Quantum energy of scalar vibrations on a three-dimensional net with coordination 2 and 4 at T = 1/4

The infinite net has sites A, B, C and D in each cell (r₁,r₂,r₃). The bonds are A–B, A–C(0,−1,0), A–D, A–D(0,0,−1), B–C, B–D(1,0,0), B–D(1,0,−1) and their translates, where a bare letter means cell 0. Each site has one displacement u, with mass 1 and a pinning energy (1/2)u². Bonds have energy ½κ(u − u′)², with κ = 1 on every bond. With ħ and Boltzmann's constant 1, bound W, the excess of the quantum over the classical mean energy per mode.

Bounds are rounded outwards (lower ones down, upper ones up), and the gaps between them come from the printed numbers.

W is the mean of g = T(y coth y − 1), y = 2√x, over the eigenvalues x = ω² of D, the matrix of force constants. As a sum of 2Tx/(x + ν²) over Matsubara frequencies ν, g(x) has derivatives of alternating sign. The largest absolute row sum of D is 9, so x ≤ 9, and pinning gives x ≥ 1.

Summing the squares in a row of Dᵏ gives the diagonal of D²ᵏ.
At A and B, D²: 5² + 4×1² = 29; D⁴: 29² + 3×10² + 8² + 2² + 8×1² = 1217; D⁶: 183² + 2×83² + 82² + 54² + 30² + 6×15² + 2×13² + 7×2² + 12×1² = 59535; D⁸: 1217² + 2×658² + 636² + 358² + 320² + 2×163² + 4×162² + 2×122² + 6×40² + 36² + 4×20² + 8×18² + 4×3² + 13×2² + 18×1² = 3185153.
At C, D²: 3² + 2×1² = 11; D⁴: 11² + 2×8² + 6×1² = 255; D⁶: 2×54² + 49² + 6×13² + 2×2² + 14×1² = 9269; D⁸: 2×358² + 255² + 4×123² + 2×122² + 2×36² + 12×18² + 2×16² + 16×2² + 14×1² = 418707.
At D, D²: 5² + 4×1² = 29; D⁴: 29² + 4×10² + 2×2² + 8×1² = 1257; D⁶: 185² + 4×83² + 2×30² + 4×15² + 4×13² + 6×2² + 12×1² = 65193; D⁸: 1257² + 4×658² + 2×320² + 4×162² + 4×123² + 6×40² + 4×20² + 8×18² + 2×4² + 8×3² + 6×2² + 16×1² = 3696133.

For k = 0, 1, …, the moments mₖ = ⟨xᵏ⟩ begin 1, 9/2, 49/2, 150, 1973/2, 6797, 48383, 705651/2. The means of (9 − x)xᵏ begin 9/2, 16, 141/2, 727/2, 4163/2, 12790. Those of (x − 1)xᵏ begin 7/2, 20, 251/2, 1673/2, 11621/2, 41586, and with both factors 23/2, 109/2, 293, 1718.

A Gauss, Radau or Lobatto rule replaces the spectrum by a few weighted nodes with the same moments up to order K, fixing none, one or both ends of x's range as nodes. The others are the roots of a polynomial that is orthogonal under the weight which vanishes at those ends. The rule integrates a Hermite interpolant of g, whose remainder has one sign, so rules with a node at 1 give lower bounds and the others upper bounds.
K = 1: Lobatto gives (9/16) g(1) + (7/16) g(9) ≈ 0.151 + 0.547, so W ≥ 0.698.
   Gauss gives g(9/2), so W ≤ 0.812.
K = 2: Radau gives (17/66) g(1) + (49/66) g(40/7) ≈ 0.069 + 0.702, so W ≥ 0.771.
   Radau gives (81/98) g(32/9) + (17/98) g(9) ≈ 0.5735 + 0.2168, so W ≤ 0.791.
K = 3: Lobatto gives (245/1376) g(1) + 0.72182 g(109/23) + (157/1568) g(9) ≈ 0.04784 + 0.60549 + 0.12516, so W ≥ 0.7784.
   Gauss, from the roots of 17x² − 159x + 299, gives 0.54264 g(2.6074) + 0.457356 g(6.74556) ≈ 0.30383 + 0.47962, so W ≤ 0.7835.
K = 4: Radau, from the roots of 157x² − 1671x + 3919, gives (246/2405) g(1) + 0.55243 g(3.4891) + 0.34528 g(7.1542) ≈ 0.02748 + 0.37843 + 0.37547, so W ≥ 0.7813.
   Radau, from the roots of 245x² − 2031x + 3383, gives 0.44417 g(2.3086) + 0.50612 g(5.9812) + (246/4949) g(9) ≈ 0.22795 + 0.49244 + 0.06213, so W ≤ 0.7826.
K = 5: Lobatto, from the roots of 1597x² − 15154x + 31128, gives 0.0725663 g(1) + 0.479534 g(3.00701) + 0.415266 g(6.48203) + 0.0326336 g(9) ≈ 0.01950 + 0.29670 + 0.42485 + 0.04079, so W ≥ 0.78184.
   Gauss, from the roots of 492x³ − 7091x² + 30261x − 36245, gives 0.335459 g(2.01956) + 0.438856 g(4.81115) + 0.225685 g(7.58189) ≈ 0.156123 + 0.371736 + 0.254303, so W ≤ 0.78217.
K = 6: Radau, from the roots of 12583x³ − 195800x² + 927687x − 1287577, gives 0.0416778 g(1) + 0.3803217 g(2.475945) + 0.398056 g(5.32820) + 0.17994445 g(7.7565354) ≈ 0.0111970 + 0.2052478 + 0.3599900 + 0.2055988, so W ≥ 0.782033.
   Radau, from the roots of 20401x³ − 271488x² + 1067905x − 1191631, gives 0.29146903 g(1.910773) + 0.40061171 g(4.31898) + 0.29052493 g(7.07783) + 0.017394328 g(9) ≈ 0.1301881 + 0.3163301 + 0.3138463 + 0.0217432, so W ≤ 0.782108.

Gaps are relative to the last row's midpoint, W ≈ 0.782, and K = 9 is skipped.
K | W ≥ | W ≤ | gap/W
6 | 0.782033 | 0.782108 | 0.0096%
7 | 0.782061 | 0.782084 | 0.0029%
8 | 0.7820731 | 0.7820787 | 0.00072%
10 | 0.78207575 | 0.78207619 | 5.6×10⁻⁵%
These rules and 16 exact moments took 0.1 s. The Wigner–Kirkwood series begins 3/2 − 98/45 + 320/63 − 63136/4725 ≈ −8.961, with growing terms. At K = 8, knowing only x ≤ 18 gives W ≤ 0.7820810, and having no ceiling W ≤ 0.7820832, which multiply the gap by 1.4 and 1.8. A floor of 0 in place of 1 gives W ≥ 0.7820680, which multiplies it by 1.9.

The derivatives of √x and ln x alternate too, so the K = 10 rules put the zero-point energy per mode at 1.0301900 ≤ ⟨ω⟩/2 ≤ 1.0301956. Applied to T ln(2 sinh y), which includes the classical T ln(ω/T), they give the whole free energy per mode, 1.0298518 ≤ f ≤ 1.0298606.